Temple and Schur bounds for Fe₄ as a sulfide-bridged cubane

All 4 sites are Fe²⁺ (s = 2). H = Σ J Sᵢ·Sⱼ over 6 bonds (model values, cm⁻¹):
J = 130 on 1–3
J = 120 on 3–4
J = 100 on 1–2, 1–4, 2–3, 2–4
Bound E(S), the lowest energy of total spin S, and find the ground state's spin.

Bounds are rounded outwards (lower ones down, upper ones up), and the squared elements w and the terms of Schur's sum are rounded up. Errors and differences come from the printed numbers.

With S(…) summing spins, H is H₀ = 100 S₁·S₄ + 120 S(1,4)·S₃ + 100 S(1,3,4)·S₂ plus V = 10 S₁·S₃. If S(1,4) and S(1,3,4) have spins a and b, H₀ has Kambe's levels ε = −10 a(a+1) + 10 b(b+1) + 50 S(S+1) − 1260. Also 10 S₁·S₃ ≥ −10×2×(2 + 1) = −60.

By Weyl, a sector's nth level is at least its nth ε − 60; ρ is this bound for n = 2. Its first Kambe state has ⟨H⟩ = η ≥ E, where each bond of V adds J × projection factors × the dot product of the groups it joins. V's squared elements w to other states follow from 6j symbols, and only nonzero ones are listed. Temple gives E ≥ η − Σw/(ρ − η) if η < ρ. The Schur complement gives E ≥ L if L < ρ and Σ w/(ε − 60 − L) ≤ η − L.

S = 0, 5 multiplets: (a, b) = (4, 2) at ε = −1400, (3, 2) at −1320, (2, 2) at −1260, (1, 2) at −1220, …
  η = −1400 + 10×(1/2)×(−10) = −1450, and ρ = −1380.
  To (3, 2) at −1320: w = 10²×9/7 < 128.6
  Temple: E ≥ −1450 − 128.6/70 ≥ −1451.84.
  Schur: L = −1451.8 works, as 128.6/71.8 ≤ 1.792 ≤ 1.8.

S = 1, 12 multiplets: (a, b) = (4, 2) at ε = −1300, (3, 1) at −1260, (4, 3) at −1240, (3, 2) at −1220, …
  η = −1300 + 10×(1/2)×(−10) = −1350, and ρ = −1320.
  To (3, 2) at −1220: w = 10²×9/7 < 128.6
  Temple: E ≥ −1350 − 128.6/30 ≥ −1354.29.
  Schur: L = −1351.8 works, as 128.6/71.8 ≤ 1.792 ≤ 1.8.

Diagonalization certifies −1451.29974 ≤ E(0) ≤ −1451.29973. Errors from that upper end, relative to η − E ≈ −1450 + 1451.29973 = 1.29973, with Schur and Ritz keeping the lowest Kambe states exactly:
  Weyl: ≥ −1460 (669%)
  Temple: ≥ −1451.84 (42%)
  1 state: ≥ −1451.8 (38%), ≤ −1450 (100%)
  2 states: ≥ −1451.3096 (0.76%), ≤ −1451.269 (2.4%)
  3 states: ≥ −1451.29991 (0.014%), ≤ −1451.29915 (0.045%)
Second-order perturbation theory, −1450 − 128.6/80 ≈ −1451.61, is too low by 24% of η − E.

For other spins Weyl gives E(2) ≥ −1160 from (4, 2), E(3) ≥ −860 from (4, 2), E(4) ≥ −460 from (4, 2), and no less for the rest. So S = 0 is lowest, by between −1351.8 + 1451.29973 = 99.49973 and −1350 + 1451.29974 = 101.29974 cm⁻¹.